Lower bounds from smaller clusters, for t t μ⁻ μ⁻

Four point charges move in continuous three-dimensional space, with H = Σ pᵢ²/2mᵢ + Σᵢ<ⱼ qᵢqⱼ/rᵢⱼ and ħ = 1. Particles 1 to 4 are t, t, μ⁻, μ⁻, with charges +1, +1, −1, −1 and masses 26.58, 26.58, 1, 1 in muon masses, so that energies are in muonic hartree. Only Coulomb forces act, and nothing decays. E is the bottom of the spectrum, at zero total momentum, with identical particles symmetric in space. Labels such as 13 name groups of particles. Bound E by splitting H.

Bounds are rounded outwards (lower ones down, upper ones up). Gaps, and percentages of them, come from the printed numbers.

If H is split into pieces, E is at least the sum of their ground energies. An attraction −g/r with kinetic energy νk²/2, where the momentum k is conjugate to the separation, has the ground energy −g²/(2ν). An isolated pair has ν = 1/mᵢ + 1/mⱼ:
attracting pairs | g | ν | energy alone
13, 14, 23, 24 | 1 | 1/26.58 + 1 | −0.4819

Drop the repulsions (12, 34) and divide each particle's kinetic energy equally among its attractions. Rounded down, the pairs get ν₁₃ = ν₁₄ = ν₂₃ = ν₂₄ = 0.5188, so E ≥ −½[4 × 1/0.5188] ≥ −3.8551. Tuning the shares was found to gain under 1%.

At zero total momentum p₁ can be eliminated, and any combination Σcₙpₙ with cⱼ − cᵢ = 1 (and c₁ = 0) is conjugate to the separation of i and j. A semidefinite program picks
k₁₃ = 0.175p₂ + p₃ + 0.096p₄, ν₁₃ = 0.611
k₁₄ = 0.175p₂ + 0.096p₃ + p₄, ν₁₄ = 0.611
k₂₃ = −0.175p₂ + 0.825p₃ − 0.079p₄, ν₂₃ = 0.611
k₂₄ = −0.175p₂ − 0.079p₃ + 0.825p₄, ν₂₄ = 0.611
To three decimals, Σνk² is 0.075p₂² + 1.036p₃² + 1.036p₄² + 0.075p₂·p₃ + 0.075p₂·p₄ + 0.075p₃·p₄, and twice the kinetic energy is 0.075p₂² + 1.038p₃² + 1.038p₄² + 0.075p₂·p₃ + 0.075p₂·p₄ + 0.075p₃·p₄. Unrounded, the latter minus the former is positive semidefinite. So E ≥ −½[4 × 1/0.611] ≥ −3.2734.

A triple can also keep part of a repulsion. Each takes a positive part of the kinetic form, which fixes its three ν (rounded here, with their shares of the isolated values; the rest of each is spent in triples that lack that pair). Its energy is at least inf (hφ)/φ for its Hamiltonian h and any φ > 0 (Barta). Here log φ is a polynomial of 255 terms in compactified distances, and Bernstein expansions verify the infimum. With optimized shares:
134 (and likewise 234): potential −0.46/r₁₃ − 0.46/r₁₄ + 0.5/r₃₄, with ν₁₃ = 0.3131 (30%), ν₁₄ = 0.3131 (30%), ν₃₄ = 0.3149 (16%). Its pair 13 alone would have −0.3379, and the triple is above −0.34146.
123 (and likewise 124): potential −0.54/r₁₃ − 0.54/r₂₃ + 0.5/r₁₂, with ν₁₃ = 0.5547 (53%), ν₂₃ = 0.5547 (53%), ν₁₂ < 0.0001. Its pair 13 alone would have −0.2628, and the triple is above −0.33799.
So E ≥ −2 × 0.34146 − 2 × 0.33799 ≥ −1.3589.

Alternatively, keep all six forces. At each distance R of its nuclei, a hydrogen molecule's electrons lie above the clamped curve W(R), which includes 1/R and is bounded below separately. Let −ε(s) be the resulting lower bound on the nuclear motion sk²/2 + W, so that ε(0) = 1.1746. Let 3 and 4 play the molecule's electrons, with an inverse mass of at least a = 1, and keep only the relative motion of 1 and 2, whose inverse masses, rounded down, add up to ν = 0.07524. Scaling gives s = ν/a ≥ 0.075, and E ≥ −ε/a = −1.0994/1 ≥ −1.0994.

From above, 200 correlated Gaussians give E ≤ −1.0661, in ball arithmetic. Relative to that energy:
pieces | E ≥ | gap | seconds
pairs, equal shares | −3.8551 | 262% | –
pairs, mixed momenta | −3.2734 | 207% | 0.03
triples | −1.3589 | 27% | 52
one hydrogen molecule | −1.0994 | 3.1% | –
Thus −1.0994 ≤ E ≤ −1.0661, from the row for one hydrogen molecule. Triples close 87% of the gap that pairs leave.

The rest is uncertified. The triples' own trial energies add up to −1.3411, so up to about 6.1% of their gap comes from bounding them, and the rest from the splitting. With the repulsions dropped, the best triples would give about −3.13. In the Gaussian state the repulsion is 0.591 (12) and 0.512 (34), or 50% of the pairs' gap of 2.2073. Each triple's mean in that state exceeds its bound. The last column is the loss, relative to |E|, of the best splitting without that triple and its copies.
triple | mean | excess, over all copies | loss without it
134 (×2) | −0.23145 | 0.22002 | 36%
123 (×2) | −0.30162 | 0.07274 | 94%

The relaxations' optimal ⟨1/r⟩, beside the Gaussian state's:
pairs | coupling | pairs' optimum | triples' optimum | Gaussians
12 | +1 | dropped | 0.51 | 0.591
13, 14, 23, 24 | −1 | 1.64 | 0.85 | 0.809
34 | +1 | dropped | 0.22 | 0.512